Tangent bounds for a 3D quantum dot with 9 electrons (6 up, 3 down) at coupling 1/4

In the 3D continuum and in oscillator units, 9 electrons (6 up, 3 down) have H = Σ (pᵢ² + rᵢ²)/2 + Σ 1/(4rᵢⱼ), with 36 pairs. Bound the lowest energy E.

Final and intermediate bounds are rounded outwards (lower ones down, upper ones up), with their coefficients rounded in the safe direction. Gaps come from the printed bounds.

1. No repulsion. The shells hold 1, 3, 2 up and 1, 2 down, with nine quanta in all, so E ≥ 9 + 27/2 = 22.5.

2. One tangent. 1/r is convex in r², so 1/r ≥ 3/(2d) − r²/(2d³) for any d > 0, which leaves a solvable oscillator. The sum of rᵢⱼ² is the particle number times the sum of squared distances from the centre of mass, so only the relative modes soften, to a frequency Ω. Here Ω² = 1 − 2.25/d³ and the constant is 13.5/d. Filling shells, the relative modes give at least 21Ω. At and near the optimized d:
d = 2.2: Ω = √(1 − 2.25/2.2³) ≥ 0.8880 and E ≥ 3/2 + 21·0.8880 + 13.5/2.2 ≥ 26.284
d = 2.4: Ω = √(1 − 2.25/2.4³) ≥ 0.9150 and E ≥ 3/2 + 21·0.9150 + 13.5/2.4 = 26.34
d = 3: Ω = √(1 − 2.25/3³) ≥ 0.9574 and E ≥ 3/2 + 21·0.9574 + 13.5/3 ≥ 26.105

3. A tangent for each kind of pair. Take d = 2.3 for the 18 ↑↓ pairs, 2.5 for the 15 ↑↑ pairs and 2.4 for the three ↓↓ pairs.
The ↑ and ↓ clouds oscillate against each other at √(1 − 2.25/2.3³) ≥ 0.9028.
Within ↑ there are at least 29/2 quanta with zero-point motion, at √(1 − 1.5/2.5³ − 0.75/2.3³) ≥ 0.9178.
Within ↓ there are at least 5 quanta with zero-point motion, at √(1 − 0.75/2.4³ − 1.5/2.3³) ≥ 0.9068.
E ≥ 3/2 + (3/2)·0.9028 + (29/2)·0.9178 + 5·0.9068 + 6.75/2.3 + 5.625/2.5 + 1.125/2.4 ≥ 26.349.

4. Onsager's smearing. Smear each electron over a ball of radius 0.48R, which can only lower the repulsion, and add an opposite ball of charge 9 and radius R at their centre of mass. The field's energy is positive, a ball's own is 0.6Q²/radius, and the big one's potential at a distance s is at least 9(3R² − s²)/(2R³). So Σ 1/rᵢⱼ ≥ C/R − Σ rᵢⱼ²/(2R³), with C = 1.5·9² − 0.3·9²·0.48² − 0.6·9² − 0.6·9/0.48 ≥ 56.05, where step 2 had 54.
R = 2.36: Ω = √(1 − 2.25/2.36³) ≥ 0.9103 and E ≥ 3/2 + 21·0.9103 + 14.0125/2.36 ≥ 26.553

5. A determinant. Fill the unit oscillator's orbitals, labelled by Cartesian quanta: (0,0,0) (1,0,0) (0,1,0) (0,0,1) (1,0,1) (0,1,1) for spin up; (0,0,0) (1,0,0) (0,1,0) for spin down. The pair distribution follows from the form factors ⟨a|e^(ik·r)|b⟩, quoted without e^(−x/2), where x = k²/2. Each mode contributes the Laguerre polynomial Lₙ(y) on the diagonal, and the squared modulus (m!/n!)y^(n−m)[Lₘ^(n−m)(y)]² between m < n quanta, with y half the square of that component of k.
Averaged over directions, the square of the diagonal form factors' sum is 81 − 54x + 11.4x² − 0.8x³ + 8x⁴/315.
Exchange removes the sum of all squared moduli, 6 + 5x²/3 + 8x⁴/315 (spin up) and 3 + 8x²/15 (spin down).
Halving the rest, Σ⟨e^(ik·rᵢⱼ)⟩ = (36 − 27x + 4.6x² − 0.4x³)e^(−x). By Fourier transformation, xʲe^(−x) adds to ⟨rˢ⟩ the Gaussian's value times (−s/2)(1 − s/2)…(j − 1 − s/2).
In Σ⟨1/rᵢⱼ⟩ the powers of x count as 1, 1/2, 3/4, 15/8 times √(2/π), which gives (36 − 27/2 + 3.45 − 3/4)·√(2/π) ≤ 20.107.
No particle can lose a quantum, so the centre of mass is in its ground state, and the relative motion has the oscillator energy 9 + 12 = 21, half of it kinetic.

6. The upper bound. Stretching only the relative coordinates by t gives ⟨H⟩ ≤ 3/2 + 21/(2t²) + 21t²/2 + 5.0268/t. At t = 1.06, E ≤ 27.386.

Result: 26.553 ≤ E ≤ 27.386. Relative to the trial energy's rise above step 1, 4.886, the gaps are 21.4% (one tangent), 21.2% (tangents by spin) and 17.0% (Onsager). The trial state's pairs have an rms distance of 1.06·√(9·21/36) ≈ 2.43 and a mean 1/r of 0.527, where step 2's tangent at d = 2.4 credits them with 0.411.

The smearing and the same determinant at other couplings, with gaps relative to the upper bound's rise above 45/2:
Coupling 0.05: 23.3264 ≤ 3/2 + 21·√(1 − 0.45/2.3³) + 2.8025/2.3 ≤ E ≤ 3/2 + (21/2)(1.01² + 1/1.01²) + 1.00535/1.01 ≤ 23.4996, a gap of 17.3%
Coupling 0.15: 24.9561 ≤ 3/2 + 21·√(1 − 1.35/2.3³) + 8.4075/2.3 ≤ E ≤ 3/2 + (21/2)(1.035² + 1/1.035²) + 3.01605/1.035 ≤ 25.4638, a gap of 17.1%
Coupling 0.375: 28.515 ≤ 3/2 + 21·√(1 − 3.375/2.4³) + 21.01875/2.4 ≤ E ≤ 3/2 + (21/2)(1.09² + 1/1.09²) + 7.540125/1.09 ≤ 29.731, a gap of 16.8%
Coupling 0.625: 32.312 ≤ 3/2 + 21·√(1 − 5.625/2.5³) + 35.03125/2.5 ≤ E ≤ 3/2 + (21/2)(1.14² + 1/1.14²) + 12.566875/1.14 ≤ 34.249, a gap of 16.5%
Coupling 1.25: 41.206 ≤ 3/2 + 21·√(1 − 11.25/2.74³) + 70.0625/2.74 ≤ E ≤ 3/2 + (21/2)(1.26² + 1/1.26²) + 25.13375/1.26 ≤ 44.731, a gap of 15.9%

Second case. 9 electrons (6 up, 3 down) have H = Σ (pᵢ² + rᵢ²)/2 + Σ 2/rᵢⱼ, with 36 pairs.

1. No repulsion. As in the last case.

2. One tangent. Here Ω² = 1 − 18/d³ and the constant is 108/d. Filling shells, the relative modes give at least 21Ω. At and near the optimized d:
d = 2.7: Ω = √(1 − 18/2.7³) ≥ 0.2924 and E ≥ 3/2 + 21·0.2924 + 108/2.7 ≥ 47.64
d = 3: Ω = √(1 − 18/3³) ≥ 0.5773 and E ≥ 3/2 + 21·0.5773 + 108/3 ≥ 49.62
d = 3.8: Ω = √(1 − 18/3.8³) ≥ 0.8197 and E ≥ 3/2 + 21·0.8197 + 108/3.8 ≥ 47.13

3. A tangent for each kind of pair. Take d = 2.9 for the 18 ↑↓ pairs, 3.1 for the 15 ↑↑ pairs and 3 for the three ↓↓ pairs.
The ↑ and ↓ clouds oscillate against each other at √(1 − 18/2.9³) ≥ 0.5118.
Within ↑ there are at least 29/2 quanta with zero-point motion, at √(1 − 12/3.1³ − 6/2.9³) ≥ 0.5926.
Within ↓ there are at least 5 quanta with zero-point motion, at √(1 − 6/3³ − 12/2.9³) ≥ 0.5345.
E ≥ 3/2 + (3/2)·0.5118 + (29/2)·0.5926 + 5·0.5345 + 54/2.9 + 45/3.1 + 9/3 ≥ 49.66.

4. Onsager's smearing. Smear each electron over a ball of radius 0.48R, which can only lower the repulsion, and add an opposite ball of charge 9 and radius R at their centre of mass. The field's energy is positive, a ball's own is 0.6Q²/radius, and the big one's potential at a distance s is at least 9(3R² − s²)/(2R³). So Σ 1/rᵢⱼ ≥ C/R − Σ rᵢⱼ²/(2R³), with C = 1.5·9² − 0.3·9²·0.48² − 0.6·9² − 0.6·9/0.48 ≥ 56.05, where step 2 had 54.
R = 3: Ω = √(1 − 18/3³) ≥ 0.5773 and E ≥ 3/2 + 21·0.5773 + 112.1/3 ≥ 50.98

5. A determinant. As in the last case.

6. The upper bound. Stretching only the relative coordinates by t gives ⟨H⟩ ≤ 3/2 + 21/(2t²) + 21t²/2 + 40.214/t. At t = 1.38, E ≤ 56.16.

Result: 50.98 ≤ E ≤ 56.16. Relative to the trial energy's rise above step 1, 33.66, the gaps are 19.4% (one tangent), 19.3% (tangents by spin) and 15.4% (Onsager). The trial state's pairs have an rms distance of 1.38·√(9·21/36) ≈ 3.16 and a mean 1/r of 0.405, where step 2's tangent at d = 3 credits them with 0.315.

The smearing and the same determinant at other couplings, with gaps relative to the upper bound's rise above 45/2:
Coupling 0.4: 28.901 ≤ 3/2 + 21·√(1 − 3.6/2.4³) + 22.42/2.4 ≤ E ≤ 3/2 + (21/2)(1.09² + 1/1.09²) + 8.0428/1.09 ≤ 30.192, a gap of 16.8%
Coupling 1.2: 40.518 ≤ 3/2 + 21·√(1 − 10.8/2.7³) + 67.26/2.7 ≤ E ≤ 3/2 + (21/2)(1.25² + 1/1.25²) + 24.1284/1.25 ≤ 43.929, a gap of 15.9%
Coupling 3: 62.94 ≤ 3/2 + 21·√(1 − 27/3.27³) + 168.15/3.27 ≤ E ≤ 3/2 + (21/2)(1.52² + 1/1.52²) + 60.321/1.52 ≤ 69.99, a gap of 14.8%
Coupling 5: 84.28 ≤ 3/2 + 21·√(1 − 45/3.73³) + 280.25/3.73 ≤ E ≤ 3/2 + (21/2)(1.75² + 1/1.75²) + 100.535/1.75 ≤ 94.54, a gap of 14.2%
Coupling 10: 129.16 ≤ 3/2 + 21·√(1 − 90/4.57³) + 560.5/4.57 ≤ E ≤ 3/2 + (21/2)(2.16² + 1/2.16²) + 201.07/2.16 ≤ 145.83, a gap of 13.5%